Keeping one direction of a positive remainder for a Hulthén potential with exponential terms

(a) A particle in three dimensions has H = −∇² + V with V = −2/(e^r − 1) − 6e^(−r) (ħ²/2m = 1). E₀ is its lowest energy. Compare V with a solvable potential, then improve that bound by the Cauchy–Schwarz inequality.
(b) As in (a), with V = −4/(e^r − 1) − 6e^(−r).
(c) As in (a), with V = −16/(e^r − 1) − 6e^(−r).

Bounds are rounded outwards (lower ones down, upper ones up). Percentages come from the rounded numbers as printed.

(a) The ground state has no node, so work among s states. On u = rψ, with u(0) = 0, H acts as −u″ + Vu. Put z = 1 − e^(−r) ∈ (0, 1), so that z′ = 1 − z and V = −2/z − 4 + 6z.

With the Hulthén potential V₀ = −3/z, H₀ has levels eₙ = −(3 + (n + 1)²)²/(2n + 2)² while (n + 1)² < 3, and a continuum from −3. It has φ = z e^(−r) at energy e₀ = −4 and a gap Δ = 1 above it. The remainder P = V − V₀ − 7/8 is nonnegative,
  z(V − V₀ − 7/8) = 1 − 39z/8 + 6z² = 6(z − 13/32)² + 5/512 ≥ 0
and dropping it gives E₀ ≥ −4 + 7/8 = −25/8.

Keep instead P ≥ |Pφ⟩⟨Pφ|/⟨P⟩ and H₀ ≥ e₀ + Δ(1 − |φ⟩⟨φ|). Their sum exceeds e₀ by at least the lower eigenvalue δ of a 2 × 2 matrix on the span of φ and Pφ, with trace Δ + ⟨P²⟩/⟨P⟩ and determinant Δ⟨P⟩. Averaging over the normalized φ², ⟨zⁿ⁺¹⟩/⟨zⁿ⟩ = (n + 3)/(n + 5), so ⟨1/z²⟩ = 6, ⟨1/z⟩ = 2, ⟨z⟩ = 3/5 and ⟨z²⟩ = 2/5. Then
  ⟨P⟩ = ⟨1/z − 39/8 + 6z⟩ = 2 − 39/8 + 18/5 = 29/40
  ⟨P²⟩ = ⟨1/z² − 39/(4z) + 2289/64 − 117z/2 + 36z²⟩ = 6 − 39/2 + 2289/64 − 351/10 + 72/5 = 501/320
  trace = 1 + (501/320)/(29/40) = 733/232 and determinant = 29/40
so E₀ ≥ −25/8 + δ = −25/8 + 733/464 − √((733/464)² − 29/40) > −2.8759. From above, φ itself gives E₀ ≤ −25/8 + 29/40 = −12/5 = −2.4.

Take u = (1 + 3z/2)φ with φ = z e^(−3r/2), so that u′/φ = 1/z + 1/2 − 21z/4. Averaging over the normalized φ², ⟨zⁿ⁺¹⟩/⟨zⁿ⟩ = (n + 3)/(n + 6), so ⟨1/z²⟩ = 10, ⟨1/z⟩ = 5/2, ⟨z⟩ = 1/2, ⟨z²⟩ = 2/7 and ⟨z³⟩ = 5/28. Then
  norm = ⟨1 + 3z + 9z²/4⟩ = 1 + 3/2 + 9/14 = 22/7
  kinetic = ⟨1/z² + 1/z − 41/4 − 21z/4 + 441z²/16⟩ = 10 + 5/2 − 41/4 − 21/8 + 63/8 = 15/2
  potential = ⟨−2/z − 10 − 21z/2 + 9z² + 27z³/2⟩ = −5 − 10 − 21/4 + 18/7 + 135/56 = −855/56
and E₀ ≤ (15/2 − 855/56)/(22/7) = −435/176 < −2.4715.

So −2.8759 ≤ E₀ ≤ −2.4715, a gap of 16% of the binding energy. Numerically (uncertified) E₀ ≈ −2.47451. On the same scale the lower bounds −3.1250 and −2.8759 miss it by 26% and 16%, and the upper bounds −2.4000 and −2.4715 by 3.0% and 0.12%. The projection recovers 38% of what dropping P lost.

(b) Put z = 1 − e^(−r) ∈ (0, 1), so that z′ = 1 − z and V = −4/z − 2 + 6z.

With the Hulthén potential V₀ = −22/(5z), H₀ has levels eₙ = −(22/5 + (n + 1)²)²/(2n + 2)² while (n + 1)² < 22/5, and a continuum from −22/5. It has φ = z e^(−17r/10) at energy e₀ = −729/100 and a gap Δ = 72/25 above it. The remainder P = V − V₀ − 1 is nonnegative,
  z(V − V₀ − 1) = 2/5 − 3z + 6z² = 6(z − 1/4)² + 1/40 ≥ 0
and dropping it gives E₀ ≥ −729/100 + 1 = −629/100.

Averaging over the normalized φ², ⟨zⁿ⁺¹⟩/⟨zⁿ⟩ = 5(n + 3)/(5n + 32), so ⟨1/z²⟩ = 297/25, ⟨1/z⟩ = 27/10, ⟨z⟩ = 15/32 and ⟨z²⟩ = 75/296. Then
  ⟨P⟩ = ⟨2/(5z) − 3 + 6z⟩ = 27/25 − 3 + 45/16 = 357/400
  ⟨P²⟩ = ⟨4/(25z²) − 12/(5z) + 69/5 − 36z + 36z²⟩ = 1188/625 − 162/25 + 69/5 − 135/8 + 675/74 = 271473/185000
  trace = 72/25 + (271473/185000)/(357/400) = 29294/6475 and determinant = 3213/1250
so E₀ ≥ −629/100 + δ = −629/100 + 14647/6475 − √((14647/6475)² − 3213/1250) > −5.624. From above, φ itself gives E₀ ≤ −629/100 + 357/400 = −2159/400 < −5.397.

Take u = (1 + z/3)φ with φ = z e^(−2r), so that u′/φ = 1/z − 7/3 − 4z/3. Averaging over the normalized φ², ⟨zⁿ⁺¹⟩/⟨zⁿ⟩ = (n + 3)/(n + 7), so ⟨1/z²⟩ = 15, ⟨1/z⟩ = 3, ⟨z⟩ = 3/7, ⟨z²⟩ = 3/14 and ⟨z³⟩ = 5/42. Then
  norm = ⟨1 + 2z/3 + z²/9⟩ = 1 + 2/7 + 1/42 = 55/42
  kinetic = ⟨1/z² − 14/(3z) + 25/9 + 56z/9 + 16z²/9⟩ = 15 − 14 + 25/9 + 8/3 + 8/21 = 430/63
  potential = ⟨−4/z − 14/3 + 38z/9 + 34z²/9 + 2z³/3⟩ = −12 − 14/3 + 38/21 + 17/21 + 5/63 = −880/63
and E₀ ≤ (430/63 − 880/63)/(55/42) = −60/11 < −5.454.

So −5.624 ≤ E₀ ≤ −5.454, a gap of 3.1% of the binding energy. Numerically (uncertified) E₀ ≈ −5.4656. On the same scale the lower bounds −6.290 and −5.624 miss it by 15% and 2.9%, and the upper bounds −5.397 and −5.454 by 1.3% and 0.21%. The projection recovers 81% of what dropping P lost.

(c) Put z = 1 − e^(−r) ∈ (0, 1), so that z′ = 1 − z and V = −16/z + 10 + 6z.

With the Hulthén potential V₀ = −16/z, H₀ has levels eₙ = −(16 + (n + 1)²)²/(2n + 2)² while (n + 1)² < 16, and a continuum from −16. It has φ = z e^(−15r/2) at energy e₀ = −289/4 and a gap Δ = 189/4 above it. The remainder P = V − V₀ − 10 is nonnegative,
  V − V₀ − 10 = 6z ≥ 0
and dropping it gives E₀ ≥ −289/4 + 10 = −249/4.

Averaging over the normalized φ², ⟨zⁿ⁺¹⟩/⟨zⁿ⟩ = (n + 3)/(n + 18), so ⟨z⟩ = 1/6 and ⟨z²⟩ = 2/57. Then
  ⟨P⟩ = ⟨6z⟩ = 1
  ⟨P²⟩ = ⟨36z²⟩ = 24/19
  trace = 189/4 + (24/19) = 3687/76 and determinant = 189/4
so E₀ ≥ −249/4 + δ = −249/4 + 3687/152 − √((3687/152)² − 189/4) > −61.2557. From above, φ itself gives E₀ ≤ −249/4 + 1 = −245/4 = −61.25.

So −61.2557 ≤ E₀ ≤ −61.2500, a gap of 0.0093% of the binding energy. Numerically (uncertified) E₀ ≈ −61.25384. On the same scale the lower bounds −62.2500 and −61.2557 miss it by 1.6% and 0.0030%, and the upper by 0.0063%. The projection recovers 99.8% of what dropping P lost.